Bottom of the lowest band, from local energies, in a hexagonal lattice with plane group p6mm

A particle in the infinite continuum has H = −∇² + V, where

V = 0.2 C₁ − 0.05 C₂
C₁ = cos x + cos y + cos(x − y)
C₂ = cos 3x + cos 3y + cos(3x − 3y)

The coordinates are the phases bᵢ·r of the cell's reciprocal basis, so ∇² = ∂x² + ∂x∂y + ∂y², with energies in units of ħ²b₁²/2m. Reciprocal vectors G = (h, j) have integer entries, and |G|² = h² + hj + j². Bound the least energy E₀, which is measured from V's mean.

Bounds are rounded outwards (lower ones down, upper ones up). Percentages come from the printed numbers.

Term by term V ≥ −(0.2×3 + 0.05×3) = −0.75, and subdividing the cell proves V ≥ v = −0.451. To improve on E₀ ≥ −0.451, write H = (∇ + ∇S)†·(∇ + ∇S) + ε, with S real and periodic. Here ε = V + ∇²S − |∇S|² is the local energy of exp(−S). The first term is nonnegative and annihilates exp(−S), so min ε ≤ E₀ ≤ max ε (Barta).

Build S from C₁ and C₂. Each symmetrized wave C below has −∇²C = tC, so its coefficient in ∇Cᵢ·∇Cⱼ is that in CᵢCⱼ times (tᵢ + tⱼ − t)/2.

wave | t | size at most
C₁ | 1 | 3
C₂ | 9 | 3
C₃ = cos(2x − y) + cos(x − 2y) + cos(x + y) | 3 | 3
C₄ = cos 2x + cos 2y + cos(2x − 2y) | 4 | 3
C₅ = cos(3x − 2y) + cos(3x − y) + cos(2x − 3y) + cos(2x + y) + cos(x − 3y) + cos(x + 2y) | 7 | 6
C₆ = cos(4x − 3y) + cos(4x − y) + cos(3x − 4y) + cos(3x + y) + cos(x − 4y) + cos(x + 3y) | 13 | 6
C₇ = cos 4x + cos 4y + cos(4x − 4y) | 16 | 3
C₈ = cos(6x − 3y) + cos(3x − 6y) + cos(3x + 3y) | 27 | 3
C₉ = cos 6x + cos 6y + cos(6x − 6y) | 36 | 3

C₁² = 3/2 + C₁ + C₃ + (1/2) C₄, so |∇C₁|² = 3/2 + (1/2) C₁ − (1/2) C₃ − (1/2) C₄
C₁C₂ = (1/2) C₄ + (1/2) C₅ + (1/2) C₆ + (1/2) C₇, so ∇C₁·∇C₂ = (3/2) C₄ + (3/4) C₅ − (3/4) C₆ − (3/2) C₇
C₂² = 3/2 + C₂ + C₈ + (1/2) C₉, so |∇C₂|² = 27/2 + (9/2) C₂ − (9/2) C₈ − (9/2) C₉

For S = s₁C₁ + s₂C₂, ε has mean −1.5 s₁² − 13.5 s₂², and its terms include C₁ times 0.2 − s₁ − 0.5 s₁² and C₂ times −0.05 − 9 s₂ − 4.5 s₂².

The coefficients 0.2 and −1/180 would make ∇²S cancel V. Tuned for a term-by-term estimate, S = 0.18 C₁ − 0.005 C₂ gives
ε = −0.0489375 + 0.0038 C₁ − 0.0051125 C₂ + 0.0162 C₃ + 0.0189 C₄ + 0.00135 C₅ − 0.00135 C₆ − 0.0027 C₇ + 0.0001125 C₈ + 0.0001125 C₉.
The waves add up to at most 0.15702 in size, so E₀ ≥ −0.2060.

Tuned for the true minimum, S = 0.16 C₁ − 0.005 C₂ gives
ε = −0.0387375 + 0.0272 C₁ − 0.0051125 C₂ + 0.0128 C₃ + 0.0152 C₄ + 0.0012 C₅ − 0.0012 C₆ − 0.0024 C₇ + 0.0001125 C₈ + 0.0001125 C₉.
Subdivision proves −0.0758 ≤ ε ≤ 0.106 everywhere.

Since min ε is concave in S, it can be maximized numerically, and then proved by subdivision. The listed waves join S in order of their terms' sizes in the last ε above. The shortfall is measured from the upper end of −0.0490268 ≤ E₀ ≤ −0.0490267, which Ritz's method and a Schur complement give in 498 fully symmetric functions (the ground state is positive, so it has that symmetry).

waves in S | rounded coefficients of C₁, C₂ | E₀ ≥ | relative shortfall | time
C₁ and C₂ | 0.16, −0.005 | −0.0689 | 41% | 30 ms
+ C₃, C₄ | 0.17, −0.006 | −0.0590 | 20% | 43 ms
+ C₅, C₆, C₇ | 0.18, −0.005 | −0.0502 | 2.4% | 69 ms
+ C₈, C₉ | 0.18, −0.005 | −0.05001 | 2.0% | 95 ms
+ 9 more from the previous row's ε | 0.18, −0.005 | −0.049041 | 0.029% | 0.98 s

The dual of the first row minimizes the energy over densities subject only to the uncertainty relation ⟨−∇²⟩ ≥ (1/4) ⟨C₁⟩²/⟨3/2 + (1/2) C₁ − (1/2) C₃ − (1/2) C₄⟩ and those for other mixtures of C₁ and C₂. These means are uncertified:

mean of | relaxed density | ground state
C₁ | −0.54 | −0.44
C₂ | 0.16 | 0.02
−∇² | 0.048 | 0.039

Second-order perturbation theory gives −0.2²×(3/2)/1 − 0.05²×(3/2)/9 ≈ −0.06042, which is provably too low, by about 23% of |E₀|.